Bounds along a uniform stretch of BeH₆⁸⁺ (centred octahedron)

Two electrons move in the continuum around fixed nuclei: Be and H(2) are the poles of a regular octahedron and H(3), H(4), H(5) and H(6) go round its equator, all at a distance R from H(1) at its centre. In atomic units Ĥ = h₁ + h₂ + 1/r₁₂ + 28.9705…/R, with h = −∇²/2 − 1/r_H(1) − 4/r_Be − 1/r_H(2) − 1/r_H(3) − 1/r_H(4) − 1/r_H(5) − 1/r_H(6), and the last term of Ĥ is the Coulomb energy among the centres. The point group is C4v, with H(1) at (0, 0, −0.30)R, Be at (0, 0, 0.70)R, H(2) at (0, 0, −1.30)R and H(3) at (1.00, 0, −0.30)R and the others placed by symmetry. Enclose the lowest singlet and triplet at R = 1, 1.5 and 2.5, and the two-electron levels between those sizes.

Bounds are rounded outwards (lower ones down, upper ones up), with a²L rounded down and the tangents' coefficients up. Gaps come from the printed numbers.

Certified lower bounds on the lowest few levels of h are:

R | 1a₁ | 2a₁ | 1e | 3a₁
1 | −12.402 | −8.090 | −6.510 | −5.382
1.5 | −10.910 | −6.191 | −5.081 | −4.564
2.5 | −9.736 | −4.284 | −3.760 | −3.600

The electrons' repulsion is positive, so filling those levels gives a lower bound, called bare. Bazley's bound restores part of the repulsion, by the Cauchy–Schwarz inequality 1/r₁₂ ≥ (Q r₁₂ Q)⁻¹ on a set Q of orbital pairs. Correlated Gaussians give the upper bound. If that lies below Bazley's bound ρ on the next level of the same symmetry (or a later one, if several are treated together), their residual, weighted by the inverse kinetic energy, gives a third lower bound (Temple and Lehmann). The lowest singlet has no node and so is totally symmetric, while for other spins the lower bounds are taken over every symmetry and Gaussians are tried in the likeliest. The leading configurations' weights are uncertified. These first tables omit the Coulomb energy among the centres, and give in brackets the gap to the upper bound as a share of the trial function's mean electron repulsion W.

R | lowest singlet found | W | bare | Bazley | ρ | best enclosure
1 | ¹A₁ (1a₁)² 97% | 2.100 | −24.804 | −22.743 (10%) | −17.009 (above two levels) | [−22.52849, −22.52777] (0.034%)
1.5 | ¹A₁ (1a₁)² 98% | 2.170 | −21.820 | −19.716 (11%) | −16.348 | [−19.4688222, −19.4687792] (0.0020%)
2.5 | ¹A₁ (1a₁)² 98% | 2.189 | −19.472 | −17.361 (11%) | −13.444 | [−17.12323660, −17.12322675] (0.00045%)

R | lowest triplet found | W | bare | Bazley | ρ | best enclosure
1 | ³A₁ 1a₁ 2a₁ 99% | 0.861 | −20.492 | −19.616 (1.7%) | −17.088 | [−19.60847, −19.60166] (0.79%)
1.5 | ³A₁ 1a₁ 2a₁ 98% | 0.671 | −17.101 | −16.404 (3.1%) | −14.884 | [−16.383997, −16.383145] (0.13%)
2.5 | ³A₁ 1a₁ 2a₁ 90%, 1a₁ 3a₁ 8% | 0.492 | −14.020 | −13.464 (1.5%) | −12.776 | [−13.45863, −13.45680] (0.37%)

R | triplet − singlet with Bazley's bounds | with the best
1 | [2.91177, 3.14134] | [2.91930, 2.92683]
1.5 | [3.0647792, 3.332855] | [3.0847822, 3.0856772]
2.5 | [3.65922675, 3.90420] | [3.66459675, 3.66643660]

Scaling lengths by R turns R²Ĥ into a kinetic energy plus R times a fixed potential, so for the total energy R²E is concave. At each size a, adding the centres' unrounded energy gives totals L ≤ E ≤ U. Chords of a²L bound R²E from below, and the trial function, of kinetic energy T, gives the tangent a²T + a(U − T)R from above. U is raised by 0.0001, which covers the rounding of T for R ≥ a/2.

a | singlet [L, U] | T | a²L | tangent | halfway to the next size
1 | [6.4420, 6.4429] | 13.0923 | 6.4420 | 13.0923 − 6.6494R | E(1.25) ∈ [1.9, 3.1]
1.5 | [−0.1552, −0.1549] | 13.5189 | −0.3492 | 30.4176 − 20.5107R | E(2) ∈ [−4.4, −2.6]
2.5 | [−5.5351, −5.5349] | 13.6403 | −34.5944 | 85.2519 − 47.9380R | —

a | triplet [L, U] | T | a²L | tangent | halfway to the next size
1 | [9.3620, 9.3691] | 10.6119 | 9.3620 | 10.6119 − 1.2428R | E(1.25) ∈ [5.10, 5.80]
1.5 | [2.9297, 2.9307] | 9.4772 | 6.5918 | 21.3237 − 9.8197R | E(2) ∈ [−0.7, 0.5]
2.5 | [−1.8705, −1.8684] | 8.8139 | −11.6907 | 55.0869 − 26.7057R | —